The dipole moment μ_z of chlorine nitrate from energy bounds alone

Chlorine nitrate, ClNO₃, has the SMILES ClO[N+](=O)[O-], whose order numbers its heavy atoms. It is held planar, with these (y, z) in Å: Cl1 (0.04, −2.03), O2 (0.85, −0.55), N3 (−0.12, 0.61), O4 (0.51, 1.63), O5 (−1.28, 0.35). Ĥ is the Coulomb Hamiltonian of 30 electrons (18 more are frozen) in 16 orbitals: 9a′² 10a′² 11a′² 12a′² 13a′² 14a′² 2a″² 15a′² 16a′² 3a″² 17a′² 18a′² 4a″² 19a′² 5a″² of Hartree–Fock (RHF) in cc-pVDZ, and the lowest of the 5 virtual combinations closest to the STO-3G space. Its rounded integrals define a finite-basis problem, not the continuum one. Energies are in mEh, with totals counted from E(RHF) = −738.293 Eh. The Fock levels are 9a′ −1702 (45% on N3), 10a′ −1500 (35% on N3), 11a′ −1451 (66% on O2), 12a′ −1113 (71% on Cl1), 13a′ −932 (31% on O5), 14a′ −833, 2a″ −804 (50% on N3), 15a′ −793 (43% on O4), 16a′ −658 (50% on O2), 3a″ −645 (63% on O2), 17a′ −566 (49% on O4), 18a′ −548 (65% on O5), 4a″ −518 (49% on O5), 19a′ −493 (71% on Cl1), 5a″ −480 (72% on Cl1) and 6a″ 112 (47% on N3). Percentages are uncertified weights of orbitals on atoms and, below, of vectors in excitations i → a of the RHF determinant (only the largest are listed).

ψ is the lowest of 81 ¹A′ states (in Cs), and A is the dipole moment μ_z, Σqz over all charges q, about the centre of nuclear charge (in D). Operators are projected on these states. Enclose ⟨A⟩ in ψ from the concavity of the lowest energy of Ĥ + λA, using a sharp floor under the second level and these trial states, found anew at each λ in fixed orbitals: Ritz vectors in the Hartree–Fock determinant's Krylov spaces. Bounds are rounded outwards. Widths are taken from the printed bounds; other table entries, intermediate steps and diagnostics use unrounded values.

As exceptions, the worked example's bounds on ⟨A⟩, its δ, each λ* and ratios quoted in the text come from the printed numbers. The Ritz bound U is rounded up, and Temple's L down.

Shell by shell, RHF gives 44.044 (frozen electrons) − 2×5.200 (9a′) − 2×5.972 (10a′) + 2×0.630 (11a′) + 2×4.927 (12a′) − 2×3.238 (13a′) − 2×3.322 (14a′) − 2×4.635 (2a″) − 2×6.616 (15a′) + 2×2.419 (16a′) + 2×1.269 (3a″) − 2×2.953 (17a′) − 2×3.773 (18a′) − 2×5.802 (4a″) + 2×4.078 (19a′) + 2×5.415 (5a″) ≈ −1.5. A's spectrum lies between A₋ = −31.7 and A₊ = 9.5. With ψ as a trial state, the lowest ¹A′ level of Ĥ + λ(A + 1.5) obeys E₀(λ) ≤ E₀(0) + λ(⟨A⟩ + 1.5). So ⟨A⟩ is enclosed by a Ritz bound U ≥ E₀(0) and Temple's L = E − σ²/(β − E) ≤ E₀(±λ), where E and σ are a trial state's mean energy and spread. β is the second level (at λ = 0, 67% 4a″ → 6a″) rounded down, and is proved by an untimed Cholesky factorization after lifting the lowest state. λ is in mEh per D.

Krylov 4 (4 functions) has U = −41.65. At λ = 10, L = −41.679 − 21.907²/(267 + 41.679) ≈ −43.24, so ⟨A⟩ ≥ −1.5 + (−43.24 + 41.65)/10 ≈ −1.66. At λ = −10, L = −46.268 − 31.290²/(338 + 46.268) ≈ −48.82, so ⟨A⟩ ≤ −1.5 + (−41.65 + 48.82)/10 ≈ −0.78.
λ | E | σ | β | L | ⟨A⟩
−50 | −105.58 | 50.9 | 301 | −111.96 | ≤ −0.09
−20 | −55.30 | 37.7 | 334 | −58.94 | ≤ −0.63
−10 | −46.27 | 31.3 | 338 | −48.82 | ≤ −0.78
−5 | −43.39 | 27.7 | 339 | −45.41 | ≤ −0.74
−2 | −42.22 | 25.7 | 339 | −43.95 | ≤ −0.35
0 | −41.66 | 24.4 | 339 | −43.23 | –
2 | −41.29 | 23.3 | 337 | −42.73 | ≥ −2.04
5 | −41.08 | 22.1 | 319 | −42.45 | ≥ −1.66
10 | −41.68 | 21.9 | 267 | −43.24 | ≥ −1.66
20 | −46.60 | 28.5 | 147 | −50.80 | ≥ −1.96
50 | −98.94 | 98.8 | −81 | −643.40 | ≥ −13.54

Summed over excited states, the uncertified curvature −E₀″(0) is χ = 2×2.84²/381 (67% 4a″ → 6a″) + 2×0.803²/411 (61% 5a″ → 6a″) + 2×0.644²/501 (31% 3a″ → 6a″) + … ≈ 0.0477. If the uncertainty δ = U − L(0) = 1.58 and χ stayed constant, ±λ would give a width of 2δ/λ + χλ, which is least, 0.78, at λ* = √(3.16/0.0477) ≈ 8.1. Of the actual 0.88, rounding aside, about 55% comes from curvature, 35% from the errors of L and the rest from the error of U. Upper bounds E cannot replace L: doing so at λ = ±0.5 would claim [−1.2798, −1.2567], and miss the true −1.2484.

For each trial space, trying round λ in a range set by λ*, the excitation gap and A's spread, and with the width in units of 0.258, the distance from RHF's −1.506 to the uncertified true −1.248:
trial | dimension | ms each | δ | λ* | best λ tried | lower | upper | width
RHF | 1 | <0.1 | 130 | 74 | 20, −50 | −19 | 4 | 89
Krylov 2 | 2 | 0.1 | 26 | 33 | ±20 | −4.6 | 0.9 | 21
Krylov 4 | 4 | 0.2 | 1.6 | 8.1 | ±10 | −1.66 | −0.78 | 3.4
Krylov 6 | 6 | 0.2 | 0.048 | 1.4 | ±2 | −1.32 | −1.17 | 0.58
Krylov 8 | 8 | 0.3 | 0.0036 | 0.39 | ±0.5 | −1.268 | −1.229 | 0.15

From Krylov 4 to Krylov 8, δ shrinks 440-fold and the width 23-fold. The RHF value, −1.5059, is first excluded by Krylov 6, and Krylov 8 proves that correlation in this space raises ⟨A⟩ by 0.237 to 0.277 D. ⟨A⟩ is negative, as Krylov 4 is the first to prove. Of the uncertified shift, 0.258, changes of occupation (chiefly 2a″ −0.017, 3a″ −0.004, 4a″ −0.061, 5a″ −0.004 and 6a″ +0.088) supply −0.081. The other 0.339 is off-diagonal, A_pq times the density matrix, with its largest terms from 4a″–5a″ (2×3.22×0.0155 ≈ 0.10), 3a″–6a″ (2×0.852×0.0406 ≈ 0.069) and 5a″–6a″ (2×1.31×0.0241 ≈ 0.063).